Three lower bounds compared for a three-term power-law potential in four dimensions

A particle in four dimensions has H = −∇² + V with V = 2r² + 4r − 10/r (ħ²/2m = 1). E₀ is its lowest energy with angular momentum ℓ = 1. Bound E₀ by a solvable potential, by a factorization and by Temple's inequality.

Bounds are rounded outwards (lower ones down, upper ones up). Gaps, percentages and ratios of misses come from the rounded numbers as printed.

Writing ψ = rYf(r), with Y a spherical harmonic, makes f a radial function in 6 dimensions, with ∇²f = f″ + 5f′/r and weight r⁵.

The Coulomb potential V₀ = −15/r has levels eₙ = −225/(2n + 5)². Since
  r(V − V₀ − 268/25) = 2r³ + 4r² − 268r/25 + 5 = 2r(r − 4/5)² + (36/5)(r − 5/6)² ≥ 0
min–max gives E₀ ≥ −9 + 268/25 = 43/25.

For real W(r), integrating ‖f′ + Wf‖² by parts gives H = A†A + U, with A = d/dr + W and U = V + div W − W², where div W = W′ + 5W/r (it is enough to treat f that vanish near r = 0). As A†A ≥ 0, E₀ ≥ inf U, and a number lies under U if the difference can be written with no negative term. With W = br + a, U = (2 − b²)r² + (4 − 2ab)r + 6b − a² + (5a − 10)/r, and inf U is largest near a = 2.00 and b = 1.23. For W = 31r/25 + 2,
  div W = 186/25 + 10/r and W² = 961r²/625 + 124r/25 + 4
  U = 289r²/625 − 24r/25 + 86/25
  U − 147/50 = 289r²/625 − 24r/25 + 1/2 = (288/625)(r − 25/24)² + r²/625 ≥ 0
so E₀ ≥ 147/50 = 2.94.

Let E₁ be the next level in this sector. The Coulomb potential V₀ = −20/r has levels eₙ = −400/(2n + 5)². Since
  r(V − V₀ − 79/5) = 2r³ + 4r² − 79r/5 + 10 = 2r(r − 1)² + 8(r − 89/80)² + 79/800 ≥ 0
min–max gives E₁ ≥ −400/49 + 79/5 = 1871/245 > 15/2. If E₁ ≥ ρ, then (H − E₀)(H − ρ) ≥ 0, so a state of mean energy η < ρ and variance σ² gives Temple's bounds η − σ²/(ρ − η) ≤ E₀ ≤ η.

For f = (1 + 4r)φ with φ = e^(−4r), (H − 3)f = (8r³ + 18r² − 72r + 53 − 10/r)φ. Averaging over the normalized φ², ⟨rⁿ⁺¹⟩/⟨rⁿ⟩ = (n + 6)/8, so ⟨1/r²⟩ = 16/5, ⟨1/r⟩ = 8/5, ⟨r⟩ = 3/4, ⟨r²⟩ = 21/32, ⟨r³⟩ = 21/32, ⟨r⁴⟩ = 189/256, ⟨r⁵⟩ = 945/1024 and ⟨r⁶⟩ = 10395/8192. Then
  ‖f‖² = ⟨16r² + 8r + 1⟩ = 21/2 + 6 + 1 = 35/2
  (f, (H − 3)f) = ⟨32r⁴ + 80r³ − 270r² + 140r + 13 − 10/r⟩ = 189/8 + 105/2 − 2835/16 + 105 + 13 − 16 = 15/16
  ‖(H − 3)f‖² = ⟨64r⁶ + 288r⁵ − 828r⁴ − 1744r³ + 6932r² − 7992r + 4249 − 1060/r + 100/r²⟩ = 10395/128 + 8505/32 − 39123/64 − 2289/2 + 36393/8 − 5994 + 4249 − 1696 + 320 = 2473/128
so η = 3 + (15/16)/(35/2) = 171/56 and σ² = (2473/128)/(35/2) − (3/56)² = 8633/7840. Thus E₀ ≥ 171/56 − (8633/7840)/(15/2 − 171/56) = 27947/9960 > 2.805.

So 2.940 ≤ E₀ ≤ 3.054, a gap of 1.1% of the kinetic energy (9.98). Numerically (uncertified) E₀ ≈ 2.9957. On the same scale the lower bounds 1.720, 2.940 and 2.805 miss it by 13%, 0.56% and 1.9%, and the upper by 0.58%. Here the factorization comes 0.1907/0.0557 ≈ 3.4 times closer than Temple's inequality.